Two electrons in a plane and a fixed charge of −1 in a cavity of radius 8, odd under reflection: a lower bound from the local energy, built term by term

Electrons 1 and 2 move in the xy plane around a fixed centre of charge −1. Their distances from it are a and b, and from each other u, and ∇ acts on the coordinates of both. A hard wall confines them to a ≤ 8 and b ≤ 8. E is the lowest level with orbital angular momentum 0 whose spatial wave function is odd under y → −y. In atomic units
  H = −∇²/2 + V, with V = 1/a + 1/b + 1/u.
A large variational calculation gives E ≈ 0.833125 (computed). The task is to prove a lower bound without a basis set.

Use Hylleraas's coordinates s = a + b, t = a − b and u. Let p = ab, and let c = (a² + b² − u²)/(2ab) be the cosine of the angle at the centre. So V = 1/u + s/p, and the configurations are |t| ≤ u ≤ s, with a ≤ 8 and b ≤ 8. The Cartesian coordinates x₁, y₁, x₂, y₂ are measured from the centre. The lowest state is unique and has no nodes beyond those that its symmetry forces, so it is χ times a function of s, t and u that is even in t, where χ = x₁y₂ − y₁x₂. As ∇²χ = 0, ∇²(χf) = χΔf, where Δf = ∇²f + 2∇χ·∇f/χ. Then
  |∇s|² = 2, |∇t|² = 2, |∇u|² = 2, ∇s·∇t = 0, ∇s·∇u = s(1 − c)/u, ∇t·∇u = t(1 + c)/u, Δs = 3s/p, Δt = −3t/p, Δu = 6/u.

The local energy of φ = χ exp(−S) is
  W = Hφ/φ = V + ΔS/2 − |∇S|²/2.
For any state ψ of this form, integration by parts gives ⟨ψ|H − W|ψ⟩ = ∫|∇ψ − ψ∇φ/φ|²/2 ≥ 0, so E ≥ inf W (Barta's inequality). Here S must be finite inside the region. It may have cusps, but no kink across a surface, which would add a delta function to W. W is concave in the coefficients of S, so optimizing them is a convex problem with one constraint for each configuration, and only a few constraints are active. Adding a multiple of f to S changes W at the rate Δf/2 − ∇S·∇f. It can raise the best bound by at most its coefficient times the sum of these rates, weighted by the active constraints' Lagrange multipliers. Limits are for ε → 0⁺. Where W diverges, the constraint is that its leading coefficient is not negative, and the rates are those of that coefficient. The rates use the printed coefficients. Multipliers and optimized values are only computed. The multipliers add up to 1, apart from those where W diverges, and negligible ones are left out. “Proved” means that W ≥ the bound, with its denominators cleared, was verified rigorously for all configurations by Bernstein subdivision. Proved bounds are rounded down, and the gaps and their percentages come from the bounds and E as printed.

Start with S = αs + βu + γ(ln(64 − a²) + ln(64 − b²)), for which
  W = (3β + 1)/u − β² + (3α + 2)s/(2p) − 4γ/(64 − a²) − 2γa²/(64 − a²)² − 4γ/(64 − b²) − 2γb²/(64 − b²)² − (α − γa/(64 − a²) − γb/(64 − b²))² − (γb/(64 − b²) − γa/(64 − a²))² − βs(1 − c)(α − γa/(64 − a²) − γb/(64 − b²))/u − βt(1 + c)(γb/(64 − b²) − γa/(64 − a²))/u.
With γ = −1, β = −0.1 and α = 0.06, E ≥ 0.72 is proved, which leaves a gap of 0.11 to the computed E.
At the optimum, the active constraints are:
  (1) s = 10.9, t = 0, u = 8.7 (106° apart as seen from the centre): multiplier 1
  (2) s = 8, t = 8 − ε, u = 8 (electron 2 at the centre, electron 1 at the wall, in line on opposite sides of the centre): ε²W → −2γ² − 2γ, multiplier 0.079
Constraint (1) lies on t = 0, where
  W = −β²(s² − u²)/s² + 2(3α + 2)/s + (3β + 1)/u − 32γ/(256 − s²) − 16γs²/(256 − s²)² − (α + βu/s − 4γs/(256 − s²))².

Each new term comes from a scan of simple ones, with constants sized from the variational wave function. Every candidate in turn is added, with all the coefficients roughly optimized, and one is picked by how much of the gap it closes, with a penalty for a long Δf. The other candidates shown are sampled afterwards, favouring those that gain, but leaving out any that beat it or nearly tie. Pairs of the candidates shown are tried too, though some may be skipped. A pair is kept only if it looks clearly better than those tried that include the term picked and have no tiny coefficient. The search also tries dropping a term that it added earlier, or changing any constant in it. These tries are reported only when they are adopted.

Round 1. About 90 candidates are tried for a term δf, including these:
  f = u²/s, Δf = 4(3 + c)/s + 4u²/s³ − 3u²/(sp).
  f = t², Δf = 4 − 6t²/p.
  f = t²/(30 + s)³, Δf = 4/(30 + s)³ − 6t²/(p(30 + s)³) − 9st²/(p(30 + s)⁴) + 24t²/(30 + s)⁵.
  f = a²/(20 + a) + b²/(20 + b), Δf = 8/(20 + a) − 7a/(20 + a)² + 2a²/(20 + a)³ + 8/(20 + b) − 7b/(20 + b)² + 2b²/(20 + b)³.
  f = st²/(300 + s² + t²), Δf = 4s/(300 + s² + t²) − 3st²/(p(300 + s² + t²)) − 32st²/(300 + s² + t²)² − 6s³t²/(p(300 + s² + t²)²) + 6st⁴/(p(300 + s² + t²)²) + 16s³t²/(300 + s² + t²)³ + 16st⁴/(300 + s² + t²)³.
The rates are left out, because not all their weighted sums are reliable.
With all the coefficients optimized again:
  f | best δ | bound
  u²/s | 0.030 | 0.725
  t² | 0.026 | 0.773
  t²/(30 + s)³ | 1600 | 0.769
  a²/(20 + a) + b²/(20 + b) | 1.7 | 0.803
  st²/(300 + s² + t²) | 0.98 | 0.772
Keep a²/(20 + a) + b²/(20 + b), so that S = αs + βu + γ(ln(64 − a²) + ln(64 − b²)) + δ(a²/(20 + a) + b²/(20 + b)).
With δ = 1.67, γ = −1, β = −0.11 and α = −0.59, E ≥ 0.801 is proved, which leaves a gap of 0.032.
At the optimum, the active constraints are:
  (1) s = 11.7, t = 0, u = 8.6 (95° apart as seen from the centre): multiplier 0.83
  (2) s = 7.5, t = 3.8, u = 7.5 (in line on opposite sides of the centre): multiplier 0.17
  (3) s = 8, t = 8 − ε, u = 8 (electron 2 at the centre, electron 1 at the wall, in line on opposite sides of the centre): ε²W → −2γ² − 2γ, multiplier 0.066

Round 2. About 80 candidates are tried for a term ηf, including these:
  f = st²/(300 + s² + t²).
  f = u(s² + t²), Δf = 2(3s² + 3t² + 20u²)/u.
  f = a³ + b³, Δf = 15s.
  f = t⁴/s³, Δf = 24t²/s³ + 24t⁴/s⁵ − 21t⁴/(s³p).
With all the coefficients optimized again:
  f | rates at (1), (2), (3) | weighted sum | best η | bound
  st²/(300 + s² + t²) | 0.054, −0.12, 0 | 0.024 | 0.17 | 0.8052
  u(s² + t²) | −3.3, 150, 0 | 23 | 0.00034 | 0.8086
  a³ + b³ | 7.2, 31, 0 | 11 | 0.00073 | 0.8093
  t⁴/s³ | 0, −0.34, 0 | −0.058 | −0.026 | 0.8037
Some of their pairs, including the one that looked best, as ηf + ζg:
  f | g | best η, ζ | bound
  st²/(300 + s² + t²) | a³ + b³ | 0.25, 0.0014 | 0.8121
  a³ + b³ | t⁴/s³ | 0.00076, 0.015 | 0.8096
  u(s² + t²) | a³ + b³ | 0.00026, 0.00094 | 0.8117
  st²/(300 + s² + t²) | u(s² + t²) | 0.28, 0.00041 | 0.8194
Keep st²/(300 + s² + t²) and u(s² + t²), so that S = αs + βu + γ(ln(64 − a²) + ln(64 − b²)) + δ(a²/(20 + a) + b²/(20 + b)) + ηst²/(300 + s² + t²) + ζu(s² + t²).
With ζ = 0.0004, η = 0.27, δ = 1.2, γ = −1, β = −0.18 and α = −0.471, E ≥ 0.8191 is proved, which leaves a gap of 0.014.
At the optimum, the active constraints are:
  (1) s = 11, t = 0, u = 7.3 (83° apart as seen from the centre): multiplier 0.69
  (2) s = 8.9, t = 3.7, u = 8.9 (in line on opposite sides of the centre): multiplier 0.27
  (3) s = 14.8, t = 0, u = 14.8 (in line on opposite sides of the centre): multiplier 0.04
  (4) s = 8, t = 8 − ε, u = 8 (electron 2 at the centre, electron 1 at the wall, in line on opposite sides of the centre): ε²W → −2γ² − 2γ, multiplier 0.028
Constraint (3) lies on s = u, t = 0, where
  W = (6α + 3β + 5)/u + 23ζu + 8δ/(20 + 0.5u) − 7δu/(2(20 + 0.5u)²) + δu²/(2(20 + 0.5u)³) − 32γ/(256 − u²) − 16γu²/(256 − u²)² + 2ηu/(300 + u²) − (α + β + 3ζu² + δu/(20 + 0.5u) − 0.25δu²/(20 + 0.5u)² − 4γu/(256 − u²))².

Round 3. Try other constants in the term a²/(20 + a) + b²/(20 + b), written as a²/(k + a) + b²/(k + b):
  k = 10: 0.8168
  k = 50: 0.8214
  k = 100: 0.8219
Keep k = 100, so that S = αs + βu + γ(ln(64 − a²) + ln(64 − b²)) + δ(a²/(100 + a) + b²/(100 + b)) + ηst²/(300 + s² + t²) + ζu(s² + t²).
With ζ = 0.00033, η = 0.25, δ = 3.9, γ = −1, β = −0.175 and α = −0.3873, E ≥ 0.8216 is proved, which leaves a gap of 0.012.
At the optimum, the active constraints are:
  (1) s = 11.3, t = 0, u = 7.4 (82° apart as seen from the centre): multiplier 0.6
  (2) s = 9.6, t = 3.6, u = 9.6 (in line on opposite sides of the centre): multiplier 0.25
  (3) s = 7.3, t = 0, u = 7.3 (in line on opposite sides of the centre): multiplier 0.13
  (4) s = 15.2, t = 0, u = 15.2 (in line on opposite sides of the centre): multiplier 0.02
  (5) s = 8, t = 8 − ε, u = 8 (electron 2 at the centre, electron 1 at the wall, in line on opposite sides of the centre): ε²W → −2γ² − 2γ, multiplier 0.012

Round 4. About 40 candidates are tried for a term κf, including these:
  f = u²/s.
  f = u²/(30 + u), Δf = 16/(30 + u) − 14u/(30 + u)² + 4u²/(30 + u)³.
  f = u²/(10 + u), Δf = 16/(10 + u) − 14u/(10 + u)² + 4u²/(10 + u)³.
  f = u³, Δf = 30u.
  f = u²/(30 + s), Δf = 16/(30 + s) − 4s(1 − c)/(30 + s)² − 3su²/(p(30 + s)²) + 4u²/(30 + s)³.
  f = u², Δf = 16.
The rates are left out, because not all their weighted sums are reliable.
With all the coefficients optimized again:
  f | best κ | bound
  u²/s | −0.013 | 0.8221
  u²/(30 + u) | 0.22 | 0.8236
  u²/(10 + u) | 0.25 | 0.8247
  u³ | no gain (meaning under about 1% of what is left to gain)
  u²/(30 + s) | 0.11 | 0.8225
  u² | 0.0027 | 0.8226
Keep u²/(10 + u), so that S = αs + βu + γ(ln(64 − a²) + ln(64 − b²)) + δ(a²/(100 + a) + b²/(100 + b)) + ηst²/(300 + s² + t²) + ζu(s² + t²) + κu²/(10 + u).
With κ = 0.25, ζ = 0.00017, η = 0.19, δ = 4.3, γ = −1, β = −0.3284 and α = −0.4026, E ≥ 0.8244 is proved, which leaves a gap of 0.0087.
At the optimum, the active constraints are:
  (1) s = 11.3, t = 0, u = 6.4 (69° apart as seen from the centre): multiplier 0.46
  (2) s = 9.9, t = 3.1, u = 9.9 (in line on opposite sides of the centre): multiplier 0.33
  (3) s = 6.7, t = 0, u = 6.7 (in line on opposite sides of the centre): multiplier 0.11
  (4) s = 13.6, t = 0, u = 13.6 (in line on opposite sides of the centre): multiplier 0.1
  (5) s = 8, t = 8 − ε, u = 8 (electron 2 at the centre, electron 1 at the wall, in line on opposite sides of the centre): ε²W → −2γ² − 2γ, multiplier 0.042

Round 5. About 11 candidates are tried for a term νf, including these:
  f = su²/(300 + s² + t²).
  f = t²u, Δf = 2t²(5 + 2c)/u + 4u − 6t²u/p.
  f = t²u², Δf = 8t²(3 + c) + 4u² − 6t²u²/p.
  f = st², Δf = 4s − 3st²/p.
One more from the sample is left out, because its weighted sum of rates is unreliable.
With all the coefficients optimized again:
  f | rates at (1), (2), (3), (4), (5) | weighted sum | best ν | bound
  su²/(300 + s² + t²) | 0.145, 0.00646, 0.386, −1.24, 0 | −0.013 | no gain
  t²u | 13, −43, 13, 27, 0 | −4.1 | −0.00055 | 0.8264
  t²u² | 82, −430, 90, 370, 0 | −57 | −0.000029 | 0.8257
  st² | 22.6, −39.4, 13.4, 27.2, 0 | 1.6 | 0.00054 | 0.8251
Keep t²u, so that S = αs + βu + γ(ln(64 − a²) + ln(64 − b²)) + δ(a²/(100 + a) + b²/(100 + b)) + ηst²/(300 + s² + t²) + ζu(s² + t²) + κu²/(10 + u) + νt²u.
With ν = −0.0005, κ = 0.24, ζ = 0.00018, η = 0.4, δ = 4.3, γ = −1, β = −0.331 and α = −0.398, E ≥ 0.8262 is proved, which leaves a gap of 0.0069.

So far, S = −0.398s − 0.331u − (ln(64 − a²) + ln(64 − b²)) + 4.3(a²/(100 + a) + b²/(100 + b)) + 0.4st²/(300 + s² + t²) + 0.00018u(s² + t²) + 0.24u²/(10 + u) − 0.0005t²u
gives E ≥ 0.8262. The gap is 6.1% of the first one. Optimized, all the terms give 0.8264, and leaving out one that was added earlier would give:
  without a²/(100 + a) + b²/(100 + b): 0.807
  without st²/(300 + s² + t²): 0.8228
  without u(s² + t²): 0.8196
  without u²/(10 + u): 0.8226

The search went further. Those steps are left out, as each gained little or was not proved, but they did lead to a better bound. The best one proved is E ≥ 0.8281, which leaves a gap of 0.0050, and comes from
  S = −0.4068s − 0.332u − (ln(64 − a²) + ln(64 − b²)) + 4.43(a²/(100 + a) + b²/(100 + b)) + 0.00017u(s² + t²) + 0.24u²/(10 + u) − 0.0007t²u + 0.001st² + 3.6t²/(3 + s)³.